Ising sawtooth chain, with J₁, J₂, J₃, J₄, J₅ and h

Each cell of an infinite sawtooth chain has spins a and b, each ±1. A prime marks a spin of the previous cell, and a double prime one of the cell before that. The energy is the sum over cells of w = J₁aa′ + J₂(ab + ab′) + J₃aa″ + J₄aa′b′ + J₅(ba′ + ab″) − h(a + b). Bound the least energy per cell, E₀, over all sequences, for (J₁, J₂, J₃, J₄, J₅, h) = (3, 3, 2, −1, 2, 5), (2, 1, 1, −1, 1, 2) and (2, 1, 1, −2, 2, 1).

Write a cell (a, b) as U = ++, X = +−, Y = −+ or D = −−. A sequence is a walk v → v′ on 16 states, the last two cells, and w(x) is the cost of appending x. For any function u, u(v′) − u(v) telescopes, so E₀ ≥ min [w + u(v′) − u(v)] over all steps. Any cycle's mean cost is an upper bound, and the best u reaches the minimum mean cycle.

For (3, 3, 2, −1, 2, 5), no step is cheaper than appending U to DD, so E₀ ≥ −3 − 2 − 1 − 4 − 10 = −20. Let fₖ(v) = min [w + fₖ₋₁(v′)], with f₀ = 0, be the least cost of k steps from v.

v | w(U) | w(X) | w(Y) | w(D) | f₁ | f₂ | f₃ | f₄
UU | 4 | 4 | −10 | 2 | −10 | −20 | −28 | −34
UX | 0 | 0 | −6 | 6 | −6 | −14 | −20 | −30
UY | −4 | 4 | −10 | 10 | −10 | −18 | −24 | −34
UD | −12 | −4 | −2 | 18 | −12 | −16 | −26 | −36
XU | 0 | 0 | −6 | 6 | −6 | −16 | −24 | −30
XX | −4 | −4 | −2 | 10 | −4 | −10 | −20 | −28
XY | −8 | 0 | −6 | 14 | −8 | −14 | −24 | −32
XD | −16 | −8 | 2 | 22 | −16 | −20 | −30 | −40
YU | 0 | 0 | −6 | 6 | −6 | −16 | −24 | −30
YX | −4 | −4 | −2 | 10 | −4 | −10 | −20 | −28
YY | −8 | 0 | −6 | 14 | −8 | −14 | −24 | −32
YD | −16 | −8 | 2 | 22 | −16 | −20 | −30 | −40
DU | −4 | −4 | −2 | 10 | −4 | −14 | −24 | −32
DX | −8 | −8 | 2 | 14 | −8 | −14 | −24 | −32
DY | −12 | −4 | −2 | 18 | −12 | −18 | −28 | −36
DD | −20 | −12 | 6 | 26 | −20 | −24 | −34 | −44

Cutting the walk into free pieces of k steps gives E₀ ≥ min fₖ/k = −20, −12, −34/3, −11. Karp's algorithm finds the cycle (UYY), which gives E₀ ≤ −8, leaving gaps of 35%, 12%, 9.8%, 8.8%. Gaps are relative to the full range of the energy per cell, from the minimum to the maximum mean cycle, 34. Take u = min [fₖ + 8k] over k = 0 to 4. Then no excess Δ = w + u(v′) − u(v) + 8 is negative:

v | u | Δ(U) | Δ(X) | Δ(Y) | Δ(D)
UU | −4 | 12 | 16 | 0 | 10
UX | 0 | 8 | 8 | 2 | 6
UY | −2 | 6 | 14 | 0 | 12
UD | −4 | 0 | 8 | 6 | 18
XU | 0 | 4 | 8 | 0 | 10
XX | 0 | 4 | 4 | 6 | 10
XY | 0 | 0 | 8 | 2 | 14
XD | −8 | 0 | 8 | 14 | 26
YU | 0 | 4 | 8 | 0 | 10
YX | 0 | 4 | 4 | 6 | 10
YY | 0 | 0 | 8 | 2 | 14
YD | −8 | 0 | 8 | 14 | 26
DU | 0 | 0 | 4 | 4 | 14
DX | 0 | 0 | 0 | 10 | 14
DY | −4 | 0 | 8 | 10 | 22
DD | −12 | 0 | 8 | 22 | 34

Δ vanishes along YY → YU → UY → YY, which repeats (UYY), so E₀ = (−J₁ − 2J₂ − J₃ − J₄ − 2J₅ − 2h)/3 = −8. No other cycle ties. A cheapest fault, …(UYY) Y (UYY)…, pays 2 on YY → YY. Now vary J₂ alone. As E₀ is concave, certificates at the crossings and limits (not shown) prove the whole table.

a ground state | E₀ | range
(U) | 2J₂ − 2 | J₂ ≤ −4
(UUDY) | J₂ − 6 | −4 ≤ J₂ ≤ −2
(UUY) | (2J₂ − 20)/3 | −2 ≤ J₂ ≤ −1/2
(UUYY) | −7 | −1/2 ≤ J₂ ≤ 3/2
(UYY) | (−18 − 2J₂)/3 | 3/2 ≤ J₂ ≤ 9/2
(Y) | −2J₂ | J₂ ≥ 9/2

For (2, 1, 1, −1, 1, 2), no step is cheaper than appending U to DD, so E₀ ≥ −2 − 1 − 1 − 2 − 4 = −10.

v | w(U) | w(X) | w(Y) | w(D) | f₁ | f₂ | f₃ | f₄ | f₅ | f₆
UU | 2 | 2 | −4 | 0 | −4 | −8 | −12 | −14 | −18 | −22
UX | 2 | 2 | −4 | 0 | −4 | −8 | −10 | −14 | −18 | −22
UY | −2 | 2 | −4 | 4 | −4 | −8 | −10 | −14 | −18 | −20
UD | −6 | −2 | 0 | 8 | −6 | −8 | −12 | −16 | −20 | −22
XU | 0 | 0 | −2 | 2 | −2 | −6 | −10 | −12 | −16 | −20
XX | 0 | 0 | −2 | 2 | −2 | −6 | −8 | −12 | −16 | −20
XY | −4 | 0 | −2 | 6 | −4 | −6 | −10 | −14 | −16 | −20
XD | −8 | −4 | 2 | 10 | −8 | −10 | −14 | −18 | −22 | −24
YU | 0 | 0 | −2 | 2 | −2 | −6 | −10 | −12 | −16 | −20
YX | 0 | 0 | −2 | 2 | −2 | −6 | −8 | −12 | −16 | −20
YY | −4 | 0 | −2 | 6 | −4 | −6 | −10 | −14 | −16 | −20
YD | −8 | −4 | 2 | 10 | −8 | −10 | −14 | −18 | −22 | −24
DU | −2 | −2 | 0 | 4 | −2 | −6 | −10 | −14 | −16 | −20
DX | −2 | −2 | 0 | 4 | −2 | −4 | −8 | −12 | −14 | −18
DY | −6 | −2 | 0 | 8 | −6 | −8 | −12 | −16 | −18 | −22
DD | −10 | −6 | 4 | 12 | −10 | −12 | −16 | −20 | −24 | −26

So E₀ ≥ min fₖ/k = −10, −6, −16/3, −5, −24/5, −13/3. Karp's algorithm finds the cycle (UXD), which gives E₀ ≤ −10/3, leaving gaps of 43%, 17%, 13%, 11%, 9.6%, 6.5%. Gaps are relative to the full range, 46/3. Take u = min [fₖ + (10/3)k] over k = 0 to 6. Then no excess Δ = w + u(v′) − u(v) + 10/3 is negative:

v | u | Δ(U) | Δ(X) | Δ(Y) | Δ(D)
UU | −2 | 16/3 | 16/3 | 0 | 2
UX | −2 | 22/3 | 22/3 | 2/3 | 0
UY | −4/3 | 8/3 | 20/3 | 0 | 10/3
UD | −10/3 | 0 | 14/3 | 4 | 22/3
XU | 0 | 4/3 | 4/3 | 0 | 2
XX | 0 | 10/3 | 10/3 | 2/3 | 0
XY | −2/3 | 0 | 4 | 4/3 | 14/3
XD | −16/3 | 0 | 14/3 | 8 | 34/3
YU | 0 | 4/3 | 4/3 | 0 | 2
YX | 0 | 10/3 | 10/3 | 2/3 | 0
YY | −2/3 | 0 | 4 | 4/3 | 14/3
YD | −16/3 | 0 | 14/3 | 8 | 34/3
DU | −2/3 | 0 | 0 | 8/3 | 14/3
DX | 0 | 4/3 | 4/3 | 8/3 | 2
DY | −8/3 | 0 | 4 | 16/3 | 26/3
DD | −22/3 | 0 | 14/3 | 12 | 46/3

Δ vanishes along XD → DU → UX → XD, which repeats (UXD), so E₀ = (2J₂ + 3J₄ − J₁ − J₃ − 6J₅)/3 = −10/3. The only other such cycle, (UYY), shares no state with it, so there is no residual entropy. Now vary h ≥ 0 alone.

a ground state | E₀ | range
(UXD) | −10/3 | 0 ≤ h ≤ 2
(UYY) | (−6 − 2h)/3 | 2 ≤ h ≤ 3
(UUYY) | −1 − h | 3 ≤ h ≤ 5
(UUY) | (2 − 4h)/3 | 5 ≤ h ≤ 8
(U) | 6 − 2h | h ≥ 8

For (2, 1, 1, −2, 2, 1), no step is cheaper than appending U to DD, so E₀ ≥ −2 − 1 − 2 − 4 − 2 = −11.

v | w(U) | w(X) | w(Y) | w(D) | f₁ | f₂ | f₃ | f₄
UU | 5 | 1 | −3 | −3 | −3 | −10 | −15 | −20
UX | 7 | 3 | −5 | −5 | −5 | −14 | −19 | −24
UY | 1 | 5 | −7 | 1 | −7 | −12 | −17 | −22
UD | −5 | −1 | −1 | 7 | −5 | −10 | −15 | −24
XU | 1 | −3 | 1 | 1 | −3 | −8 | −17 | −22
XX | 3 | −1 | −1 | −1 | −1 | −10 | −15 | −20
XY | −3 | 1 | −3 | 5 | −3 | −8 | −13 | −18
XD | −9 | −5 | 3 | 11 | −9 | −14 | −19 | −28
YU | 3 | −1 | −1 | −1 | −1 | −8 | −15 | −20
YX | 5 | 1 | −3 | −3 | −3 | −12 | −17 | −22
YY | −1 | 3 | −5 | 3 | −5 | −10 | −15 | −20
YD | −7 | −3 | 1 | 9 | −7 | −12 | −17 | −26
DU | −1 | −5 | 3 | 3 | −5 | −10 | −19 | −24
DX | 1 | −3 | 1 | 1 | −3 | −8 | −13 | −18
DY | −5 | −1 | −1 | 7 | −5 | −6 | −13 | −20
DD | −11 | −7 | 5 | 13 | −11 | −16 | −21 | −30

So E₀ ≥ min fₖ/k = −11, −8, −7, −15/2. Karp's algorithm finds the cycle (UXD), which gives E₀ ≤ −19/3, leaving gaps of 24%, 8.6%, 3.4%, 6.0%. Gaps are relative to the full range, 58/3. Take u = min [fₖ + (19/3)k] over k = 0 to 4. Then no excess Δ = w + u(v′) − u(v) + 19/3 is negative:

v | u | Δ(U) | Δ(X) | Δ(Y) | Δ(D)
UU | 0 | 34/3 | 6 | 8/3 | 10/3
UX | −4/3 | 44/3 | 32/3 | 8/3 | 0
UY | −2/3 | 8 | 12 | 0 | 22/3
UD | 0 | 4/3 | 16/3 | 16/3 | 26/3
XU | 0 | 22/3 | 2 | 20/3 | 22/3
XX | 0 | 28/3 | 16/3 | 16/3 | 8/3
XY | 0 | 10/3 | 22/3 | 10/3 | 32/3
XD | −8/3 | 0 | 4 | 12 | 46/3
YU | 0 | 28/3 | 4 | 14/3 | 16/3
YX | 0 | 34/3 | 22/3 | 10/3 | 2/3
YY | 0 | 16/3 | 28/3 | 4/3 | 26/3
YD | −2/3 | 0 | 4 | 8 | 34/3
DU | 0 | 16/3 | 0 | 26/3 | 28/3
DX | 0 | 22/3 | 10/3 | 22/3 | 14/3
DY | 0 | 4/3 | 16/3 | 16/3 | 38/3
DD | −14/3 | 0 | 4 | 16 | 58/3

Δ vanishes along XD → DU → UX → XD, which repeats (UXD), so E₀ = (2J₂ + 3J₄ − J₁ − J₃ − 6J₅)/3 = −19/3. No other cycle ties. A cheapest fault, …(UXD) XD (UXD)…, pays 4 on XD → DX and 14/3 on DX → XD, or 26/3 in all. Now vary J₃ alone.

a ground state | E₀ | range
(Y) | J₃ − 6 | J₃ ≤ 0
(UXD) | (−18 − J₃)/3 | 0 ≤ J₃ ≤ 6
(UXYD) | −2 − J₃ | J₃ ≥ 6